Weighted cluster bounds for the extended Hubbard model on the chain of edge-sharing hexagons at n = 1

Spin-½ electrons move on an infinite one-dimensional lattice with sites A, B, C and D in each cell. Each cell's bonds, with the far end's cell offset in brackets, are of two types:
  α (legs): A–B, C–D, B–A(1), D–C(1), with t = 1
  β (rungs): A–C, with t = 1.5
Coordination numbers are 3 for A and C, and 2 for B and D.

  H = Σ_bonds [−t T_ij + V q_i q_j] + Σ_sites (U/2) q_i²,

with T_ij = Σ_σ (c†_iσ c_jσ + h.c.) and q_i = n_i − 1. Here V = 2 and U = 4. There is n = 1 electron per site, and e is the ground-state energy per site. How well do clusters of 2 to 8 sites bound e from below?

Bounds are rounded outwards (lower ones down, upper ones up), and levels are rounded down unless marked “about”. Unless stated otherwise, gaps and percentages come from the printed numbers.

Single bonds. Sharing each site's terms equally among its bonds writes H as a sum of two-site operators h.
  α, 4 per cell (1 = A, 2 = B): h = −T_12 + 2 q_1 q_2 + (2/3) q_1² + q_2². Its covalent and even ionic singlets form [[0, −2], [−2, −1/3]]. With N = 0 to 4 electrons the lowest levels are 11/3, 5/6 − (1/6)√37 ≥ −0.1805, −1/6 − (1/6)√145 ≥ −2.1736, 5/6 − (1/6)√37 ≥ −0.1805 and 11/3.
  β, 1 per cell (1 = A, 2 = C): h = −1.5 T_12 + 2 q_1 q_2 + (2/3)(q_1² + q_2²). Its covalent and even ionic singlets form [[0, −3], [−3, −2/3]]. The levels are 10/3, −5/6, −1/3 − (1/3)√82 ≥ −3.3518, −5/6 and 10/3.
The minima add, so e ≥ [4 × (−2.1736) − 3.3518]/4 ≥ −3.0116.

Upper bounds come from trial states. Uncorrelated sites, filled at random so as to minimize just the on-site terms, have energy 0. A Hartree–Fock state (densities that differ by up to 1.59 on equivalent sites) gives e ≤ −1.1076. Matrix-product states of bond dimension 16, 40 and 100 give e ≤ −1.1209, −1.1287 and −1.1301. A gap is the distance from a lower bound to −1.1301, relative to the energy 1.1301 gained over the uncorrelated sites.

Anderson's clusters. Averaging a ground state over the lattice's symmetries keeps its energy and gives equivalent terms equal means. The equivalent sites are A ~ C and B ~ D. So if a cluster operator h has the same total coefficient, for each type of term, as one cell of H, then 4e = ⟨h⟩, which is at least the lowest level λ of h over all sectors of particle number and Sᶻ. Particle–hole symmetry makes a chemical potential unnecessary. A cluster's means refer to the lowest state of h, or to a mixture if there are several. The table gives the lower bound on e when each total is shared equally, and when the shares are optimized. Sites are named by position, so B1 is site B of cell 1.
row | sites | shape | bonds | largest sector | equal weights | optimized | gap | seconds
(a) | A0 B0 C0 | path | 1α 1β | 9 | −2.3296 | −2.1149 | 87% | <0.1
(b) | A0 B0 C0 D0 | path | 2α 1β | 36 | −2.1148 | −2.1148 | 87% | <0.1
(c) | B0 A1 B1 C1 | star | 2α 1β | 36 | −1.4553 | −1.3037 | 15% | <0.1
(d) | A0 B0 C0 A1 C1 | path | 2α 2β | 100 | −1.6285 | −1.5571 | 38% | <0.1
(e) | A0 B0 A1 B1 C1 | tree | 3α 1β | 100 | −1.6042 | −1.2764 | 13% | 0.1
(f) | A0 B0 C0 D0 A1 C1 | 6-ring | 4α 2β | 400 | −1.5562 | −1.5562 | 38% | <0.1
(g) | A0 B0 A1 B1 C1 A2 | tree | 4α 1β | 400 | −1.7412 | −1.2711 | 12% | 0.4
(h) | A0 B0 C0 D0 A1 B1 C1 | 6-ring, one dangling site | 5α 2β | 1225 | −1.4172 | −1.2670 | 12% | 2
(i) | A0 B0 D0 A1 B1 C1 D1 | tree | 5α 1β | 1225 | −1.4203 | −1.2415 | 9.9% | 0.8
(j) | A0 B0 C0 D0 A1 B1 C1 D1 | 6-ring, two dangling sites | 6α 2β | 4900 | −1.3868 | −1.2353 | 9.3% | 8
With equal weights (d), (e), (f) and (g) each lose to some smaller cluster. Optimized, (c) with 4 sites beats every equal-weight row. At equal size, optimized (g) beats (f) and (i) beats (h) despite having fewer bonds.

Number the sites as listed, from 1. Row (a) has bonds α 12, β 13. Its optimized weights round to
  h = −4 T_12 − 1.5 T_13 + 3.72 q_1² + 0.28 q_3² + 4 q_2² + 8 q_1 q_2 + 2 q_1 q_3.
With 0, 1, 2, … electrons the lowest levels are about 18.00, 0.96, −8.458, −8.460, −8.458, 0.96, 18.00. The proved minimum gives e ≥ −8.4601/4 ≥ −2.1151. A separate certificate, not shown, has less rounded coefficients, and its own minimum over all particle numbers gives −2.1149.

Row (e) has bonds α 12 23 34, β 35. Its optimized weights round to
  h = −0.3 T_12 − 1.85 T_23 − 1.85 T_34 − 1.5 T_35 − 0.18 q_1² + 3.59 q_3² + 0.59 q_5² + 2.28 q_2² + 1.72 q_4² − 0.13 q_1 q_2 + 4.53 q_2 q_3 + 3.6 q_3 q_4 + 2 q_3 q_5.
The levels are about 18.00, 3.30, −5.109, −5.01, −5.108, −5.105, −5.108, −5.01, −5.109, 3.30, 18.00. The proved minimum gives e ≥ −5.1088/4 = −1.2772. A separate certificate with less rounded coefficients gives −1.2764.

Row (g) has bonds α 12 23 34 46, β 35. Its optimized weights round to
  h = −0.35(T_12 + T_46)/2 − 3.65(T_23 + T_34)/2 − 1.5 T_35 − 0.22(q_1² + q_6²)/2 + 3.56 q_3² + 0.66 q_5² + 4(q_2² + q_4²)/2 − 0.15(q_1 q_2 + q_4 q_6)/2 + 8.15(q_2 q_3 + q_3 q_4)/2 + 2 q_3 q_5.
The levels are about 18.00, 3.33, −5.082, −5.01, −5.085, −5.078, −5.086, −5.078, −5.085, −5.01, −5.082, 3.33, 18.00. The proved minimum gives e ≥ −5.0859/4 ≥ −1.2715. A separate certificate with less rounded coefficients gives −1.2711.

Row (i) has bonds α 12 24 36 45 67, β 46. In its certificate, h is the sum over rows of the coefficient times the average of the operators.
operators | equal share | mean at equal shares (uncertified) | optimized coefficient, rounded
T_ij on α bonds, total −4:
  T_12 | 1/5 | 1.83 | −0.2
  T_24 | 1/5 | 0.55 | −1.12
  T_36, T_67 | 2/5 | 1.09 | −1.66
  T_45 | 1/5 | 1.45 | −1.02
q_i² on A and C, total 4:
  q_1² | 1/3 | 0.44 | −0.13
  q_4² | 1/3 | 0.53 | 2.17
  q_6² | 1/3 | 0.51 | 1.96
q_i² on B and D, total 4:
  q_2² | 1/4 | 0.46 | 1.54
  q_3², q_7² | 1/2 | 0.26 | 1.36
  q_5² | 1/4 | 0.45 | 1.1
q_i q_j on α bonds, total 8:
  q_1 q_2 | 1/5 | −0.41 | 0.22
  q_2 q_4 | 1/5 | −0.19 | 2.58
  q_3 q_6, q_6 q_7 | 2/5 | −0.19 | 3.29
  q_4 q_5 | 1/5 | −0.36 | 1.91
The terms that leave no choice add −1.5 T_46 + 2 q_4 q_6.
The levels are about 18.00, 8.07, 1.02, −1.98, −4.04, −4.87, −4.969, −4.965, −4.969, −4.87, −4.04, −1.98, 1.02, 8.07, 18.00. The proved minimum gives e ≥ −4.9687/4 ≥ −1.2422. A separate certificate with less rounded coefficients gives −1.2415. Equal weights let ⟨T_12⟩ exceed ⟨T_24⟩ by 1.28, and the optimum brings both to about 1.15.

Reweighting (i) gains 0.1788, or 62% of its gap at equal weights. By the unrounded bounds of separate runs, reweighting only T_ij gives 50% of that gain, only q_i q_j gives 29% and only q_i² gives 28%. Reweighting all but T_ij gives 84%, all but q_i q_j gives 92% and all but q_i² gives 59%.

The gap 0.1114 of (i) splits among the terms of H by the difference of their uncertified means:
term | coefficient per site | mean in the bound | in the best trial state | part of the gap
T_ij on α bonds | −1 | 1.1458 | 0.8748 | 0.271
T_ij on β bonds | −0.375 | 0.7610 | 0.7853 | −0.009
q_i² on A and C | 1 | 0.5464 | 0.6963 | 0.150
q_i² on B and D | 1 | 0.5021 | 0.7474 | 0.245
q_i q_j on α bonds | 2 | −0.3594 | −0.5735 | −0.428
q_i q_j on β bonds | 0.5 | −0.2799 | −0.5149 | −0.118

Result: −1.2353 ≤ e ≤ −1.1301, a gap of 9.3%. The lower bound comes from row (j), by a separate certificate that is not shown. The best mean-field energy found, −1.1076, is too high by 0.0225 to 0.1277.